The mixture A₂₀B₃ in a one-dimensional trap, with contact forces

20 bosons A of mass 3 and three bosons B of mass 4 move in ℝ, each with p²/2m + ½mx² (ħ = ω = 1). A pair at distance r has V = 0.2δ(r) for AA, V = −0.2δ(r) for AB and V = 0.1δ(r) for BB. E is the ground-state energy.

Bounds, including those on the pairs' levels, are rounded outwards (lower ones down, upper ones up). The gap and percentages come from the printed numbers.

The total mass is 60 + 12 = 72. Post's identity makes H − 1/2 a sum of pair terms ½wp² + ½kr² + V, with k = mm′/72 and w = (m + m′)²/(72mm′). For gδ(r) the lowest level is η√(wk), where 2Γ(¾ − η/2)/Γ(¼ − η/2) = −γ and γ = g/(w³k)^¼.
pair | number | k | w | √(wk) | γ | η | level ≥
AA | 190 | 1/8 | 1/18 | 0.08333 | 2.939 | 1.1839 | 0.0986
AB | 60 | 1/6 | 49/864 | 0.09722222 | −2.69343225 | −3.5938290 | −0.3495
BB | 3 | 2/9 | 1/18 | 0.1111 | 1.273 | 0.9581 | 0.1064
So E ≥ 0.5 + 190 × 0.0986 − 60 × 0.3495 + 3 × 0.1064 = −1.4168.

The internal kinetic energy of A₂₀ and B₃ can be reshared, since any normalized mix of pᵢ − P/N, pⱼ − P′/N′ and two species' relative momentum is conjugate to r, with P and P′ their total momenta. A share s from N bosons of total mass M gives like pairs w = 4s/M, and n unlike pairs √w = Σ√(s(N − 1)²/Mn) + √((M + M′)²/72MM′n). A gives 0.438 (was 5/6) to AA and 0.562 (was 1/6) to AB; B gives 0.97 (was 5/6) to AB and 0.03 (was 1/6) to BB (40 ms to optimize).
pair | w, rounded down | √(wk) | γ | η | level ≥
AA | 0.438 × 1/15 ≥ 0.029200 | 0.06042 | 4.762 | 1.2873 | 0.0777
AB | [√(0.562 × 361/3600) + √(0.97 × 1/180) + √(1/600)]² ≥ 0.12364 | 0.1436 | −1.50123 | −1.0347 | −0.1486
BB | 0.03 × 1/3 ≥ 0.010000 | 0.04714 | 4.6058 | 1.2810 | 0.0603
Now E ≥ 0.5 + 190 × 0.0777 − 60 × 0.1486 + 3 × 0.0603 = 6.5279.

From above take exp(−½Σar²), with a = 0.036 for AA, 0.29 for AB and 0.067 for BB. A pair has ⟨r²⟩ = (1/2)R and ⟨δ⟩ = 1/√(πR), where R is its resistance in a network of conductances a. Modes within A have stiffness 20 × 0.036 + 3 × 0.29 = 1.59 and within B have stiffness 20 × 0.29 + 3 × 0.067 = 6.001. Energies are rounded up.
pair | R | (1/4)a(1/m + 1/m′) | (1/4)kR | ⟨V⟩ | all such pairs
AA | 2/1.59 ≈ 1.258 | 0.0060 | 0.0394 | 0.1007 | 27.7590
AB | (19/20)/1.59 + (2/3)/6.001 + 1/17.40 ≈ 0.7660 | 0.0423 | 0.0320 | −0.1289 | −3.2760
BB | 2/6.001 ≈ 0.3333 | 0.0084 | 0.0186 | 0.0978 | 0.3744
With the centre of mass, E ≤ 25.3574.

So 6.5279 ≤ E ≤ 25.3574. The gap 18.8295 is 69% of the trial state's Σ|⟨V⟩| = 27.2, and resharing closed 30% of Post's. Gaussians of the unrounded widths overshoot the reshared levels by totals of 12.9587 for AA, 5.5230 for AB and 0.1908 for BB, leaving 0.1570 for the trial state's extra kinetic energy and rounding. Whether E is above the free 11.5 stays open.

Changing only AB gives:
V for AB | A's share to AB | Post | reshared | upper
0.2δ(r) | 0.16 | 26.333 | 26.341 | 38.799
−0.1δ(r) | 0.329 | 14.891 | 15.789 | 29.046
−0.4δ(r) | 0.831 | −65.035 | −18.551 | 17.012